Quantum bond vibrations in the anion of sesquifulvalene, C₁₂H₁₀⁻

In a Su–Schrieffer–Heeger model without Coulomb terms, 13 π electrons in all, each of spin ½, move on 12 carbon atoms, bonded along 1–2–3–4–5–6–7–8–9–10–11–12–6, 1–5. The one-electron matrix h has −t on each of the 13 bonds, and each t is the coordinate of its own untruncated oscillator, with the potential (t − 1)²/κ and the quantum ω. In units of an unstrained bond's hopping, κ = 1 and ω = 0.1. Enclose the ground energy E, counted from the free oscillators' zero-point energy.

Bounds are rounded outwards (lower ones down, upper ones up), and both terms of a bond's energy are rounded so as to lower it. The tables' gaps come from the printed numbers.

At t = 1, det(x + h) = (x² + x − 1)(x³ + x² − 2x − 1)(x⁷ − 2x⁶ − 7x⁵ + 14x⁴ + 11x³ − 23x² − x + 5). The occupied Hückel levels are −2.284, −1.893, −1.354, −1.247, −0.618, −0.570, 0.445, the last singly, which before rounding give −15.486. A Lewis structure that doubles 1–2, 3–4, 5–6, 7–8, 9–10, at t = 2, gives E ≤ −5·3 = −15.

At any geometry the electrons' energy is at least −tr|X| + μ, with X = h − μ, and tr|X| ≤ tr(A + XA⁻¹X)/2 for every matrix A > 0. That is quadratic in the t's, so H lies above a set of softened harmonic oscillators. For μ = 0 and a diagonal A, each atom adds −A/2. A bond gains −ct², with c the mean of 1/A on its two atoms, and its ground energy is −c/(1 − κc) + (ω/2)(√(1 − κc) − 1).
A = 2.5, as in McClelland's bound, gives E ≥ −12·1.25 − 13(0.6667 + 0.0113) = −23.814. Better, take A = 2.4 on the ten atoms with two bonds and 2.8 on the two atoms with three bonds:
eight bonds of type 2–2: c = 5/12, 1 − κc = 7/12, energy −0.7143 − 0.0119
four bonds of type 2–3: c = 65/168, 1 − κc = 103/168, energy −0.6311 − 0.0109
one bond of type 3–3: c = 5/14, 1 − κc = 9/14, energy −0.5556 − 0.01
So E ≥ −(10·2.4 + 2·2.8)/2 − 8·0.7262 − 4·0.642 − 1·0.5656 = −23.7432.

From above, relaxing the bonds to t = 1 + κp, with p the bond order, moves the levels to −3.57, −3.07, −2.13, −2.05, −1.05, −0.97, 0.57, at an elastic cost of 4.847. From the unrounded levels, that determinant gives E ≤ −20.249, and mixing in states with one phonon and one electron–hole pair gives E ≤ −20.312 (50 ms). The tables give upper minus lower bound relative to the upper bound's gain over Hückel, here 4.826. The choice A = |X|, with μ at the Fermi level, makes the inequality exact at one geometry, but here μ lies on the half-filled level, so |X| is singular. The first two rows are worked above, and the last bound is a separate certificate with a full matrix A.
A | E ≥ | gap
a number | −23.814 | 73%
by number of bonds | −23.7432 | 71%
optimized (0.1 s) | −20.883 | 12%

The optimized A leaves frequencies of 0.09, 0.11, 0.46, 0.47, 0.55, 0.60, 0.63, 0.69, 0.69, 0.72, 0.74, 0.77, 0.79 times ω. Against the determinant it loses 0.634, 55% of that in the potential's minimum and 45% in zero-point energy, while the phonon admixture gains 0.063. Uncertified:
bonds | relaxed t | mean t in the lower bound
1–2, 3–4 | 1.67 | 1.68
1–5, 4–5 | 1.58 | 1.57
2–3 | 1.62 | 1.60
5–6 | 1.41 | 1.40
6–7, 6–12 | 1.50 | 1.53
7–8, 11–12 | 1.78 | 1.65
8–9, 10–11 | 1.39 | 1.56
9–10 | 1.84 | 1.64

one change | range of relaxed t | E ≥, optimized A | E ≤ | gap
ω = 0.03 | as above | −20.682 | −20.269 | 8.6%
ω = 0.3 | as above | −21.416 | −20.415 | 20%
ω = 0.5 | as above | −21.893 | −20.500 | 28%
ω = 1 | as above | −22.950 | −20.667 | 44%
κ = 0.1 | 1.04 to 1.07 | −16.092 | −15.967 | 26%
κ = 0.2 | 1.09 to 1.14 | −16.638 | −16.447 | 20%
κ = 0.3 | 1.13 to 1.22 | −17.174 | −16.926 | 17%
κ = 1.2 | 1.44 to 2.03 | −21.949 | −21.290 | 11%
κ = 1.5 | 1.51 to 2.31 | −23.555 | −22.762 | 11%